A Delsarte–Yudin test of the axes through a Reed–Solomon code of length 5 and dimension 2 over GF(7) as a ground state of exp(−2r)/r on ℝP²⁹

N = 49 undirected axes in ℝ³⁰ act as classical particles. Two at an angle θ have the distance r = sin θ. The energy E sums exp(−2r)/r over all 1176 pairs, and E₀ is its minimum. The candidate is the axes through the values of all polynomials of degree below 2 over GF(7) at 5 fixed points, with each symbol replaced by a vertex of a regular simplex in ℝ⁶ centred at 0 and the whole vector normalized.

Bounds are rounded outwards (lower ones down, upper ones up). Unlike other decimals, differences from a bound (also as percentages) use its printed value.

Words that differ in w places have the inner product 1 − (7/30)w. Any 2 symbols determine a word, so inclusion–exclusion counts its partners as 30 at w = 4, 18 at w = 5. For axes these inner products are squared.

Write exp(−2r)/r as f(t), with t = cos²θ. The zonal polynomials of ℝP²⁹ are P₁ = (30t − 1)/29, P₂ = (1088t² − 192t + 3)/899, P₃ = (15504t³ − 6120t² + 510t − 5)/9889, … Decimals are calculated from unrounded values, and then rounded.
t | partners n | f | P₁ | P₂ | P₃
1/225 | 30 | 0.13624188 | −13/435 | 0.0024117 | −0.00028849
1/36 | 18 | 0.14114873 | −1/174 | −121/72819 | 4643/9612108
So E/N = ½ Σ n f = 3.3139668. The candidate's structure factors S_k = 1 + Σ n P_k are S₁ = 0, S₂ = 1.0424, S₃ = 1.0000, so it's a 1-design. Any configuration's S_k are sums of squares, and for h = Σ c_k P_k,
2E/N = 49c₀ − h(1) + Σ n (f − h) + Σ_(k≥1) c_k S_k.
A bound needs h ≤ f and c₁, c₂, … ≥ 0.

Interpolating f at its own 1/225, 1/225, 1/36, 1/36 gives Newton coefficients 0.13624188, 0.20497071, 0.22811084, 0.23111367, and h = 0.14289468 + 0.24191889 P₁ + 0.25686426 P₂ + 0.14741248 P₃. It proves E₀/N ≥ 3.1063, and misses the candidate by (c₂S₂ + c₃S₃)/2 ≈ 0.208.

With S₁ = 0 the 48 partners have the mean t = 19/1440, so Jensen's inequality suggests a tangent nearby. At t = 1/76, f = 0.13804495 and f′ = 0.20890498, so the tangent is h = 0.1422597 + 0.20194148 P₁. The slack f − h = (t − 1/76)² f⁽²⁾(ξ)/2 is nonnegative, like every derivative of f. Hence E₀/N ≥ (49c₀ − h(1))/2 ≈ (49 × 0.1422597 − 0.34420118)/2, and
3.313262 ≤ E₀/N ≤ 3.313967.

These bounds differ by 0.000705, which is 0.61% of the 0.116 saved over random positions. Of the slack, 36.6% comes from t = 1/225 and 63.4% from t = 1/36. The candidate is not a ground state: numerical descent reaches a verified E/N ≤ 3.313376, which is below the candidate's E/N by 0.000591, or 84% of the gap. So 3.313262 ≤ E₀/N ≤ 3.313376.